Closed-form bounds for a C₂₂H₁₆ non-Kekulé diradical with four hexagons in the Hubbard model

The molecule is C₂₂H₁₆, with the SMILES [CH2]c1ccc(C=Cc2cc3c4c(cccc4c2)C=C[CH]3)cc1. Its 22 carbons, numbered in that order, have one π orbital each, and the 25 bonds are 1–2–…–17, 18–19–20, 21–22, 2–22, 5–21, 8–17, 10–20, 11–16 and 12–18. The Hamiltonian is H = −t Σ hᵢⱼ + U Σ nᵢ↑nᵢ↓, where hᵢⱼ = Σσ (c†ᵢσ cⱼσ + h.c.) hops along a bond. Here t = 1 and U = 12, so energies are in units of t.

We bracket E₀, the lowest energy of this finite lattice model with 22 π electrons, from the bond graph and its spectrum. Working figures are rounded, while bounds come from interval arithmetic.

Bounds are rounded outwards (lower ones down, upper ones up), and working figures to the nearest. Gaps and percentages come from the printed bounds, and a percentage after “at least” is rounded down.

The graph is bipartite, with the 12 atoms 1, 3, 5, 7, 9, 11, 13, 15, 17, 18, 20 and 22 on one sublattice and 10 on the other, so by Lieb's theorem the ground state has spin 1. Its adjacency matrix A has two zero eigenvalues, and the others are ±x, where y = x² solves y¹⁰ − 25y⁹ + 265y⁸ − … + 471 = 0. So x = 2.47436, 2.20704, 1.91020, 1.73205, 1.56739, 1.22993, 1 (three times) and 0.62308. Dropping the repulsion gives E₀ ≥ −2Σx ≥ −29.489.

Langer and Mattis's bound splits H − 66 by spin, into two copies of Tσ + 3Σsᵢ(nᵢσ − ½), where Tσ is one spin's hopping and sᵢ = 2nᵢ,−σ − 1 = ±1 is conserved. With s the diagonal matrix of those signs, each is at least −½tr√(A² + 9 − 3(As + sA)). Changing sign on one sublattice reverses only the last term, so by concavity it can be dropped:
E₀ ≥ 66 − tr√(A² + 9) ≈ 66 − 2(3.8888 + 3.7244 + 3.5565 + 3.4641 + 3.3848 + 3.2423 + 3×3.1623 + 3.0640) − 2×3 = −7.6236, and the certified bound is E₀ ≥ −7.624.

Counting closed walks avoids the eigenvalues. From tr A² = 50, Jensen's inequality gives E₀ ≥ 66 − 22√(25/11 + 9) ≥ −7.865. The graph has 25 bonds, 35 two-bond paths, 47 three-bond paths, seven three-armed stars and four 6-cycles, so tr A⁴ = 2×25 + 4×35 = 190 and tr A⁶ = 2×25 + 12×35 + 6×47 + 12×7 + 12×4 = 884. The Gauss rule with these moments of y = x² has nodes at the roots of 140y² − 829y + 675, 0.97466 and 4.94677, with weights 14.81050 and 7.18950. It can only overestimate √(y + 9), whose fourth derivative is negative, so E₀ ≥ −7.625, which recovers 99.6% of the 0.241 that Jensen lost.

For upper bounds, let the two spins fill the negative levels of −A with opposite staggered potentials ±Δ. At Δ = 5.8, with ω = √(x² + Δ²), each eigenvalue ±x contributes −x²/ω to the hopping energy and Δ/ω to the total staggered moment.

x | eigenvalues | ω | x²/ω | Δ/ω
2.47436 | 2 | 6.30575 | 0.97093 | 0.91980
2.20704 | 2 | 6.20573 | 0.78492 | 0.93462
1.91020 | 2 | 6.10646 | 0.59754 | 0.94981
1.73205 | 2 | 6.05310 | 0.49561 | 0.95819
1.56739 | 2 | 6.00805 | 0.40890 | 0.96537
1.22993 | 2 | 5.92897 | 0.25514 | 0.97825
1.00000 | 6 | 5.88558 | 0.16991 | 0.98546
0.62308 | 2 | 5.83337 | 0.06655 | 0.99428
0.00000 | 2 | 5.80000 | 0.00000 | 1.00000

The hopping energy is −8.17864, and the moment per atom is m = 0.968791. Each atom's double occupancy is (1 − mᵢ²)/4, and uneven moments only lower the total, so this spin-density wave's repulsion is at most 66(1 − m²) ≈ 4.05530, and E₀ ≤ −4.123. A self-consistent unrestricted determinant reaches −4.126, with |n↑ − n↓| = 0.99 (1), 0.97 (3, 4, 6, 7, 9, 13, 14, 15, 17, 18, 19, 20, 21, 22) and 0.96 (2, 5, 8, 10, 11, 12, 16) on the atoms in brackets.

A product of singlets puts the six-electron ground state on the hexagons {2, 3, 4, 5, 21, 22} and {8, 9, 10, 11, 16, 17} (at most −1.3998 each) and the two-electron one on 6–7, 12–18, 14–15 and 19–20 (6 − √40 = −0.3246 each), and leaves one electron on each of atoms 1 and 13. The other nine bonds average to zero, so E₀ ≤ −4.097.

With the unrestricted determinant, −7.624 ≤ E₀ ≤ −4.126, a gap of 85% of that state's binding energy from separate atoms. A matrix-product state of bond dimension 200 reaches −5.368, so at least 35% of that gap is on the upper side. Redoing the closed-form constructions at other U gives:

U | E₀ ≥ | ≤ spin-density wave | ≤ product of singlets | gap to the best of these
0.5 | −27.113 | −26.762 | −21.612 | 1.3%
1 | −24.982 | −24.057 | −19.448 | 3.8%
2 | −21.382 | −18.803 | −15.763 | 14%
4 | −16.227 | −11.472 | −10.651 | 41%
8 | −10.527 | −6.106 | −5.984 | 72%
16 | −5.925 | −3.106 | −3.105 | 91%